The lowest π level of NHe⁸⁺ at R = 1.4, by local energies

In atomic units and in the 3D continuum, one electron has h = −∇²/2 − 7/r₁ − 2/r₂, with the two centres fixed 1.4 apart. Bound its lowest energy E with angular momentum 1 about the axis.

Final and intermediate bounds are rounded outwards (lower ones down, upper ones up), with their coefficients and those of P rounded in the safe direction. Gaps come from the printed bounds.

1. The united atom. Giving the centres 7/9 and 2/9 of the kinetic energy makes h an average of two atoms of charge 9, whose lowest level here has n = 2: E ≥ −9²/8 = −10.125.

2. Separation. Put ξ = (r₁ + r₂)/1.4, η = (r₂ − r₁)/1.4, x = (1 − η)/2 and ψ = ρe^(iφ)·(ξ + c)^σ·e^(βη − pξ)P(x), with σ = 12.6/(2p) − 2. Then hψ/ψ + 2p²/1.4² = (GP/P − f)/(2r₁r₂), where y = 1/(ξ + c),
f = σ[2pc + σ + 3 − 2(p(c² − 1) + c(σ + 1))y + (σ − 1)(c² − 1)y²] and GP = x(1 − x)(4(p² − β²)P + 4βP′ − P″) + (1 − 2x)((4β − 7)P − 2P′).
By Barta's inequality, P > 0 and GP ≥ P·max f prove that h, at angular momentum 1, is at least −2p²/R², with R the distance between the centres. P comes from the power series, and a polynomial is nonnegative on [0, 1] if its coefficients' running sums are. Here ρ and φ are cylindrical coordinates.
At p = 2.78, σ = 12.6/5.56 − 2 ≈ 0.26619, and c = 0.8 gives f ≤ 2.054 − 0.006y + 0.071y² ≤ 2.073 for 0 < y ≤ 1/1.8.
With β = 1.8, P = 1 − 0.94x + 1.46x² has GP − 2.073P = 0.007 + 0.02622x + 5.203436x² + 21.48064x³ − 26.212256x⁴, with running sums 0.007, 0.03322, 5.236656, 26.717296, 0.50504.
So E ≥ −2·2.78²/1.4² ≥ −7.8862.
At p = 2.72, σ = 12.6/5.44 − 2 ≈ 0.31618, and c = 0.799 gives f ≤ 2.4228 − 0.0430y + 0.0782y² ≤ 2.4231 for 0 < y ≤ 1/1.799.
With β = 1.9, P = 1 − 0.92x + 0.82x² − 0.15x³ + 0.35x⁴ has GP − 2.4231P = 0.0169 + 0.038852x − 0.029854x² + 0.072729x³ + 8.702923x⁴ − 3.4832x⁵ − 5.30376x⁶, with running sums 0.0169, 0.055752, 0.025898, 0.098627, 8.80155, 5.31835, 0.01459.
So E ≥ −2·2.72²/1.4² = −9248/1225 ≥ −7.5494.
At p = 2.713, σ = 12.6/5.426 − 2 ≈ 0.32215, and c = 0.798 gives f ≤ 2.4652 − 0.0449y + 0.0794y² ≤ 2.4652 for 0 < y ≤ 1/1.798.
With β = 1.9, P = 1 − 0.933x + 0.786x² − 0.204x³ + 0.247x⁴ + 0.134x⁵ has GP − 2.4652P = 0.0008 + 0.0029076x + 0.001699692x² + 0.014438044x³ − 0.01136564x⁴ + 9.162528876x⁵ − 6.947966788x⁶ − 2.010197784x⁷, with running sums 0.0008, 0.0037076, 0.005407292, 0.019845336, 0.008479696, 9.171008572, 2.223041784, 0.212844.
So E ≥ −2·2.713²/1.4² ≥ −7.5106.
At p = 2.711, σ = 12.6/5.422 − 2 ≈ 0.32387, and c = 0.797 gives f ≤ 2.4761 − 0.0428y + 0.0799y² ≤ 2.4771 for 0 < y ≤ 1/1.797.
With β = 2, P = 1 − 0.739x + 0.603x² − 0.094x³ + 0.166x⁴ + 0.094x⁵ + 0.124x⁶ has GP − 2.4771P = 0.0009 + 0.0036609x + 0.006040624x² − 0.002923872x³ + 0.000336852x⁴ + 0.01265444x⁵ + 7.552177552x⁶ − 5.79805748x⁷ − 1.661362416x⁸, with running sums 0.0009, 0.0045609, 0.010601524, 0.007677652, 0.008014504, 0.020668944, 7.572846496, 1.774789016, 0.1134266.
So E ≥ −2·2.711²/1.4² ≥ −7.4996.

3. A trial state. Take ρe^(iφ)·e^(−2.6ξ)Y with Y = 1 + 2η + 2.4η² + 2.5η³ + 1.4η⁴. The volume element is (ξ² − η²)dξ dη. So for charges Z₁ and Z₂ and a decay rate w in ξ, ⟨h⟩ = 2⟨w²(ξ² − 1) + (1 − η²)Y′²/Y² − R(Z₁ + Z₂)ξ − R(Z₁ − Z₂)η⟩/(R²⟨ξ² − η²⟩), with separate averages over ξ and η. The prefactor is harmonic, so it only changes the weights. The weight (ξ² − 1)e^(−5.2ξ) on ξ > 1 gives ⟨ξ⟩ = 1141/806 and ⟨ξ²⟩ = 10944/5239. Also
Y² = 1 + 4η + 8.8η² + 14.6η³ + 18.56η⁴ + 17.6η⁵ + 12.97η⁶ + 7η⁷ + 1.96η⁸ and (1 − η²)Y′² = 4 + 19.2η + 49.04η² + 75.2η³ + 56.97η⁴ − 10.4η⁵ − 78.65η⁶ − 84η⁷ − 31.36η⁸.
The weight (1 − η²)Y² has mean about 3.3519134 on |η| < 1, and gives ⟨η⟩ ≈ 0.6168904, ⟨η²⟩ ≈ 0.4519298 and ⟨(1 − η²)Y′²/Y²⟩ ≈ 2.783604. So
⟨h⟩ ≈ 2(2.6²·1.088948 + 2.783604 − 12.6·1.415633 − 7·0.6168904)/(1.4²(2.088948 − 0.4519298)), and ⟨h⟩ ≤ −7.4864.

Result: −7.4996 ≤ E ≤ −7.4864. Relative to the trial state's total binding, 7.4864, the gaps are 35.2% (united atom), 5.3% (P of degree 2), 0.84% (P of degree 4), 0.32% (P of degree 5) and 0.18% (P of degree 6). Numerical separation gives −7.4888 (uncertified), 0.0108 above the lower bound and 0.0024 below the upper. At p = 2.711, the best functions of ξ and η would have max f ≈ 2.47338 and min GP/P ≈ 2.49070 (uncertified), where the proof has 2.4771 for both.
With the centres' own energy 14/1.4, the total lies between 2.5004 and 2.5136, at least 8.6254 above the separated limit −49/8.

Second case. One electron has h = −∇²/2 − 7/r₁ − 2/r₂, with the two centres fixed 2.1 apart.

1. The united atom. As in the last case.

2. Separation. Put ξ = (r₁ + r₂)/2.1, η = (r₂ − r₁)/2.1, x = (1 − η)/2 and ψ = ρe^(iφ)·(ξ + c)^σ·e^(βη − pξ)P(x), with σ = 18.9/(2p) − 2. Then hψ/ψ + 2p²/2.1² = (GP/P − f)/(2r₁r₂), where y = 1/(ξ + c),
f = σ[2pc + σ + 3 − 2(p(c² − 1) + c(σ + 1))y + (σ − 1)(c² − 1)y²] and GP = x(1 − x)(4(p² − β²)P + 4βP′ − P″) + (1 − 2x)((4β − 10.5)P − 2P′).
At p = 4.3, σ = 18.9/8.6 − 2 ≈ 0.19767, and c = 0.9 gives f ≤ 2.17 − 0.10y + 0.04y² ≤ 2.17 for 0 < y ≤ 1/1.9.
With β = 2.8, P = 1 − 0.8x + 5x² has GP − 2.17P = 0.13 + 0.216x + 88.05x² + 128.08x³ − 213x⁴, with running sums 0.13, 0.346, 88.396, 216.476, 3.476.
So E ≥ −2·4.3²/2.1² = −3698/441 ≥ −8.3855.
At p = 4.09, σ = 18.9/8.18 − 2 ≈ 0.31051, and c = 0.86 gives f ≤ 3.213 − 0.038y + 0.056y² ≤ 3.213 for 0 < y ≤ 1/1.86.
With β = 3, P = 1 − 0.857x + 2.611x² + 3.312x³ has GP − 3.213P = 0.001 + 0.002441x + 0.0080302x² + 209.8817472x³ − 107.4984076x⁴ − 102.3818688x⁵, with running sums 0.001, 0.003441, 0.0114712, 209.8932184, 102.3948108, 0.012942.
So E ≥ −2·4.09²/2.1² ≥ −7.5865.
At p = 3.98, σ = 18.9/7.96 − 2 ≈ 0.37437, and c = 0.85 gives f ≤ 3.797 − 0.047y + 0.065y² ≤ 3.797 for 0 < y ≤ 1/1.85.
With β = 3.1, P = 1 − 0.95x + 1.22x² + 0.58x³ + 2.5x⁴ has GP − 3.797P = 0.003 + 0.02375x − 0.02546x² + 0.103612x³ + 149.527676x⁴ − 85.650528x⁵ − 62.304x⁶, with running sums 0.003, 0.02675, 0.00129, 0.104902, 149.632578, 63.98205, 1.67805.
So E ≥ −2·3.98²/2.1² ≥ −7.1839.
At p = 3.953, σ = 18.9/7.906 − 2 ≈ 0.39059, and c = 0.845 gives f ≤ 3.9337 − 0.0348y + 0.0681y² ≤ 3.9349 for 0 < y ≤ 1/1.845.
With β = 3.2, P = 1 − 0.82x + 0.75x² + 0.04x³ + 0.67x⁴ + 1.16x⁵ has GP − 3.9349P = 0.0051 + 0.009454x + 0.05022348x² − 0.03400348x³ + 0.15178344x⁴ + 94.93076268x⁵ − 69.01903036x⁶ − 24.99200976x⁷, with running sums 0.0051, 0.014554, 0.06477748, 0.030774, 0.18255744, 95.11332012, 26.09428976, 1.10228.
So E ≥ −2·3.953²/2.1² ≥ −7.0868.
At p = 3.947, σ = 18.9/7.894 − 2 ≈ 0.39422, and c = 0.845 gives f ≤ 3.9678 − 0.0389y + 0.0683y² ≤ 3.9678 for 0 < y ≤ 1/1.845.
With β = 3.2, P = 1 − 0.834x + 0.689x² − 0.107x³ + 0.293x⁴ + 0.344x⁵ + 0.652x⁶ has GP − 3.9678P = 0.0002 + 0.0009812x + 0.009382976x² − 0.000120972x³ − 0.000833256x⁴ + 0.0109712x⁵ + 61.684911436x⁶ − 46.495387312x⁷ − 13.923613872x⁸, with running sums 0.0002, 0.0011812, 0.010564176, 0.010443204, 0.009609948, 0.020581148, 61.705492584, 15.210105272, 1.2864914.
So E ≥ −2·3.947²/2.1² ≥ −7.0653.

3. A trial state. Take ρe^(iφ)·e^(−3.8ξ)Y with Y = 1 + 2.4η + 5η² + 12η³ + 10η⁴. The weight (ξ² − 1)e^(−7.6ξ) on ξ > 1 gives ⟨ξ⟩ = 2089/1634 and ⟨ξ²⟩ = 25968/15523. Also
Y² = 1 + 4.8η + 15.76η² + 48η³ + 102.6η⁴ + 168η⁵ + 244η⁶ + 240η⁷ + 100η⁸ and (1 − η²)Y′² = 5.76 + 48η + 267.04η² + 864η³ + 1823.2η⁴ + 1968η⁵ − 496η⁶ − 2880η⁷ − 1600η⁸.
The weight (1 − η²)Y² has mean 25296/1375 on |η| < 1, and gives ⟨η⟩ = 160/217, ⟨η²⟩ ≈ 0.577208 and ⟨(1 − η²)Y′²/Y²⟩ ≈ 5.19424. So
⟨h⟩ ≈ 2(3.8²·0.67287 + 5.19424 − 18.9·1.27846 − 10.5·0.737327)/(2.1²(1.67287 − 0.577208)), and ⟨h⟩ ≤ −7.0342.

Result: −7.0653 ≤ E ≤ −7.0342. Relative to the trial state's total binding, 7.0342, the gaps are 43.9% (united atom), 19.2% (P of degree 2), 7.9% (P of degree 3), 2.1% (P of degree 4), 0.75% (P of degree 5) and 0.44% (P of degree 6). Numerical separation gives −7.0568 (uncertified). At p = 3.947, the best functions of ξ and η would have max f ≈ 3.96473 and min GP/P ≈ 3.98500 (uncertified), where the proof has 3.9678 for both.
With the centres' own energy 14/2.1, the total lies between −0.3987 and −0.3675, at least 5.7263 above the separated limit −49/8.